The saturation field of the extended Hubbard model of poly(peri-naphthalene)

An infinite chain of C10H4 units is modelled by one π orbital on each of the sites A, B, C, D, E, F, G, L, M, O (carbon). Each cell's bonds, with the far end's cell offset in brackets, are of five types:
  α: A–B, C–D, G–L, M–O, with t = 2.4
  β: A–F, D–E, E–G, F–O, with t = 2.4
  γ: B–C, L–M, with t = 2.4
  δ: E–F, with t = 2.4
  ζ: D–A(1), G–O(1), with t = 2.2
Coordination numbers are 3 for A, D, E, F, G and O, and 2 for B, C, L and M.

  H = Σ_bonds [−t T_ij + V q_i q_j] + Σ_sites (U/2) q_i²,

with T_ij = Σ_σ (c†_iσ c_jσ + h.c.) and q_i = n_i − 1. Here V = 5 and U = 11. Energies are in eV. There is n = 1 electron per site. A field adds −ω times the total Sᶻ. What is the least ω = ω_c at which the state with all spins up is a ground state?

Bounds are rounded outwards (lower ones down, upper ones up), and Lanczos's values of Δ up. Percentages come from the printed bounds.

A lower bound on ω_c. The polarized state cannot hop, and is an eigenstate of H with energy 0 per site. If one flipped spin changes H by Δ, a dilute gas of them wins for ω < −Δ. Apply 2 S⁻_A − S⁻_B + S⁻_C − 2 S⁻_D + 3 S⁻_E − 3 S⁻_F − 2 S⁻_G + S⁻_L − S⁻_M + 2 S⁻_O, summed over the cells R with phase exp(ikR) at k = 0. Lanczos's recursion from this state has the diagonal elements 0, 6, ≈10.972, ≈10.892, ≈10.774 and squared couplings 62.72, ≈41.226, ≈59.021, ≈33.633. Numbers marked ≈ are rounded from exact fractions, which the later steps use. Two vectors give Δ = 3 − √(9 + 62.72) ≤ −5.4687, and further ones −6.3156, −6.5284 and −6.5615.
A larger basis has every configuration, up to translation, that H reaches in a few steps from a flip within one site. With 138 of them, the lowest Δ is about −6.536 at k = 0, −6.518 at π/6, −6.466 at π/3, −6.379 at π/2, −6.260 at 2π/3, −6.116 at 5π/6 and −6.000 at π. At k = 0 the proved bounds are:
steps | configurations | ω_c is at least
1 | 36 | 5.4783
2 | 80 | 6.3271
3 | 138 | 6.5359
4 | 202 | 6.5660
6 | 320 | 6.5726
9 | 476 | 6.5728
Going on to 626 configurations adds nothing at this precision.
The flip can also fall apart. A hole at k = 0 changes H by at most −0.9581, and a distant down electron at k = 0 by at most −0.9581, so ω_c ≥ 1.9162, which is no better.

An upper bound. Spread the terms of one cell of H − ωSᶻ over equivalent places in a cluster operator h, or in several (I, II, …). The whole is then a positive sum of symmetric copies of these, so if all spins up is lowest in each, it is an exact ground state. The table has the least ω for which this was proved, with each type of term's total shared equally and with the shares optimized. In equal sharing, each of several clusters counts once for every symmetric copy that it has per cell. The equivalent sites are A ~ D ~ G ~ O, B ~ C ~ L ~ M and E ~ F. Sites are named by position, so B1 is site B of cell 1.
row | sites | bonds | equal weights | optimized | excess over 6.5728 | seconds
(a) | A0 B0 F0; A0 B0 C0; A0 E0 F0; D0 E0 A1 | 1α 1β; 1α 1γ; 1β 1δ; 1β 1ζ | 14.276 | 9.910 | 51% | 0.9
(b) | A0 B0 C0; A0 E0 F0; C0 D0 A1 | 1α 1γ; 1β 1δ; 1α 1ζ | 24.468 | 10.670 | 62% | 0.4
(c) | A0 B0 C0 F0; D0 E0 F0 A1 | 1α 1β 1γ; 1β 1δ 1ζ | 14.873 | 8.989 | 37% | 0.5
(d) | C0 D0 E0 A1; A0 B0 C0 D0; A0 E0 F0 O0 | 1α 1β 1ζ; 2α 1γ; 2β 1δ | 14.915 | 8.565 | 30% | 0.8
(e) | A0 B0 C0 E0 F0; C0 D0 E0 G0 A1 | 1α 1β 1γ 1δ; 1α 2β 1ζ | 12.555 | 8.681 | 32% | 1
(f) | B0 C0 D0 E0 A1; A0 B0 E0 F0 O0 | 1α 1β 1γ 1ζ; 1α 2β 1δ | 12.548 | 8.321 | 27% | 1
(g) | B0 C0 D0 E0 F0 A1 | 1α 1β 1γ 1δ 1ζ | 17.287 | 8.153 | 24% | 0.9
(h) | A0 B0 C0 D0 E0 F0 A1 | 2α 2β 1γ 1δ 1ζ | 10.023 | 7.990 | 22% | 4
(i) | B0 C0 D0 E0 F0 G0 A1 | 1α 2β 1γ 1δ 1ζ | 15.149 | 7.514 | 14% | 4

Row (g), with sites numbered from 1 as listed, has bonds α 23, β 34, γ 12, δ 45, ζ 36. At ω = 8.16, take
  h = −9.6 T_23 − 9.6 T_34 − 4.8 T_12 − 2.4 T_45 − 4.4 T_36 + 21.12 q_3² + 0.88 q_6² + 0.619 q_1² + 21.381 q_2² + 11.902 q_4² − 0.902 q_5² + 20 q_2 q_3 + 20 q_3 q_4 + 10 q_1 q_2 + 5 q_4 q_5 + 10 q_3 q_6 − 27.768 Sᶻ_3 − 4.872 Sᶻ_6 − 4.991 Sᶻ_1 − 27.649 Sᶻ_2 − 13.752 Sᶻ_4 − 2.568 Sᶻ_5.
All spins up has −40.8. With Sᶻ lower by ½, 1, 3/2, … the lowest levels exceed that by about 0.003, 0.01, 0.35, 1.15, 2.79, 3.54, 8.68, 12.25, 31.43, 37.28, 72.50, 81.60. So ω_c ≤ 8.16. The table's 8.153 has a separate certificate, not shown, with less rounded coefficients.

Row (i) is best, and equal weights reach only 10.023. Result: 6.5728 ≤ ω_c ≤ 7.514 eV. So no larger complex can lie more than 0.9412 per flip below the best of the trial states. The upper bound comes from row (i), by a separate certificate that is not shown.